Weighted clusters for the SU(3) Heisenberg model on a 1/4-depleted simple cubic lattice, J = (1, 0.8)

SU(3) spins, each with three colours, sit on an infinite simple cubic lattice with 1/4 of its sites removed. Its 3D cell has three sites (A, B, C), and B(1,0,0) is B shifted by (1,0,0) cells. Each cell's six bonds form two symmetry classes:
class 1, J₁ = 1: A–B, A–B(1,0,0), A–B(0,0,−1), A–B(1,0,−1) (making sheets)
class 2, J₂ = 0.8: A–C, A–C(0,1,0) (making chains)
H = Σ J Pᵢⱼ counts each bond once. Pᵢⱼ swaps two sites' colours. Bound the ground-state energy per site, e.

Bounds are rounded outwards (lower ones down, upper ones up). Gaps and percentages come from the printed numbers.

Let p₁, p₂ be the means of ⟨P⟩ over each class. Then e = (4/3)p₁ + (8/15)p₂. The contents of Young diagrams with at most three rows show 4p₁ ≥ −2 on a four-arm star (A, B, B(1,0,0), B(0,0,−1), B(1,0,−1)) and 4p₁ + 2p₂ ≥ −2 on a six-arm star (A, B, C, B(1,0,0), B(0,0,−1), C(0,1,0), B(1,0,−1)). Multiplying by 1/15 and 4/15 and summing gives e ≥ −0.6667.

Any state bounds e from above. These repeat a unit along the given cell vectors, perhaps with commuting or disjoint gates on top, so that interval arithmetic can evaluate them on the infinite lattice.
optimized unit | repeated by | e ≤
three unentangled spins | (1,0,0) (0,1,0) (0,0,1) | 10⁻⁶
two 9-site clusters | (1,1,−1) (1,0,2) (1,−1,−1) | −0.3157
two 9-site clusters joined by six 3-site gates | (1,1,−1) (1,0,2) (1,−1,−1) | −0.4006

For Anderson's cluster bound, spread one cell's total couplings, 4 for p₁ and 1.6 for p₂, over the matching terms in a cluster, to make an operator W. Averaged over its symmetry copies, ⟨W⟩ = 3e in the ground state, so e ≥ λ/3 for its lowest eigenvalue λ. The weights can be tuned, and other terms added with weights that cancel over equivalent places, since neither changes that average. These are five of 31 clusters tried with tuned weights, each the best trade-off of bound and simplicity in its size range, except IV, picked as a weaker contrast:
I, a class-2 bond with three of its six neighbours: A, C, B, B(1,0,0), B(0,0,−1)
II, A with its six neighbours: A, C, C(0,1,0), B, B(1,0,0), B(0,0,−1), B(1,0,−1)
III, A with its six neighbours and two further sites: A, B, B(1,0,0), B(0,0,−1), B(1,0,−1), C, C(0,1,0), A(−1,0,0), A(0,0,1)
IV, a class-2 bond with five of its six neighbours and two further sites: A, C, A(0,−1,0), C(0,−1,0), A(0,−2,0), B, B(1,0,0), B(0,0,−1), B(1,0,−1)
V, A with its six neighbours and four further sites: A, C, C(0,1,0), B, B(1,0,0), B(0,0,−1), B(1,0,−1), A(1,0,0), A(−1,0,0), A(0,0,1), A(0,0,−1)

The table has certified lower bounds on e, with the number of free weights in brackets. The gap is from a row's best bound to the best trial state's energy, relative to 1.0228, that state's depth below the infinite-temperature energy 28/45.
cluster | sites | bonds by class | equal weights | tuned weights | added pair terms | added three-site terms | gap | seconds
I | 5 | 3+1 | −0.9778 | −0.9778 (1) | −0.9778 (2) | −0.9778 (3) | 56% | 0.1
II | 7 | 4+2 | −0.6481 | none free | none free | none free | 24% | <0.1
III | 9 | 8+2 | −0.9302 | −0.6421 (4) | −0.6405 (9) | −0.6366 (26) | 23% | 2
IV | 9 | 4+4 | −0.9652 | −0.7817 (3) | −0.7808 (5) | −0.7807 (9) | 37% | 0.9
V | 11 | 12+2 | −1.0209 | −0.6354 (1) | none free | not run | 23% | 4
On V, tuned weights close 62% of the gap from −1.0209 and added pair terms none. The 7 sites of II beat the 9 of IV by 0.1326.

Number the sites of V from 1 to 11. Each row's terms share its weight evenly.
for | terms | equal weight | mean in a ground state of that W | tuned weight
p₁ | 1–4, 1–5, 1–6, 1–7 | 4/3 | 0.168 | 3.6
p₁ | 4–9, 4–10, 5–8, 5–10, 6–9, 6–11, 7–8, 7–11 | 8/3 | −0.664 | 0.4
p₂ | 1–2, 1–3 | 1.6 | −0.947 | 1.6
Equal weights let p₁ be −0.664 on 4–9 but 0.168 on the equivalent 1–4. Tuning gives these two terms the weights 0.050 and 0.90, and both means become −0.392 in a mixture of the tuned W's lowest states. For the Young diagrams [5,3,3], [4,4,3], [5,4,2], [6,3,2], [6,4,1], W's lowest levels are −1.9062, −1.9002, −1.8817, −1.8617, −1.8401, and no other sector goes below the least of them. With these rounded weights, interval Cholesky factorization proves W ≥ −1.9062, so e ≥ −0.6354.

So −0.6354 ≤ e ≤ −0.4006, which is 0.4006 to 0.6354 below the unentangled state's 0.
uncertified mean | optimum of cluster V | best trial state | difference × coefficient in e
p₁ | −0.3918 | −0.1633 | 0.3047
p₂ | −0.2118 | −0.3428 | −0.0699
The last column adds up to 0.2348, which is cluster V's gap.

Retuning cluster III, without added terms, at other values of J₂ gives these bounds, beside its uncertified means:
J₂ | e ≥ | p₁ | p₂
0.2 | −0.6120 | −0.46 | 0.06
0.4 | −0.6122 | −0.45 | −0.05
0.6 | −0.6234 | −0.43 | −0.11
1 | −0.6667 | −0.35 | −0.31
1.2 | −0.7589 | −0.14 | −0.71
1.6 | −0.9598 | −0.09 | −0.79
Used as a trial state at another J₂, the original ground state has energy e + ((2/3)p₂)(J₂ − 0.8), which can't be below that row's bound. Since e ≤ −0.4006, J₂ = 0.2 gives p₂ ≤ (−0.6120 + 0.4006)/(−0.4) ≤ 0.529.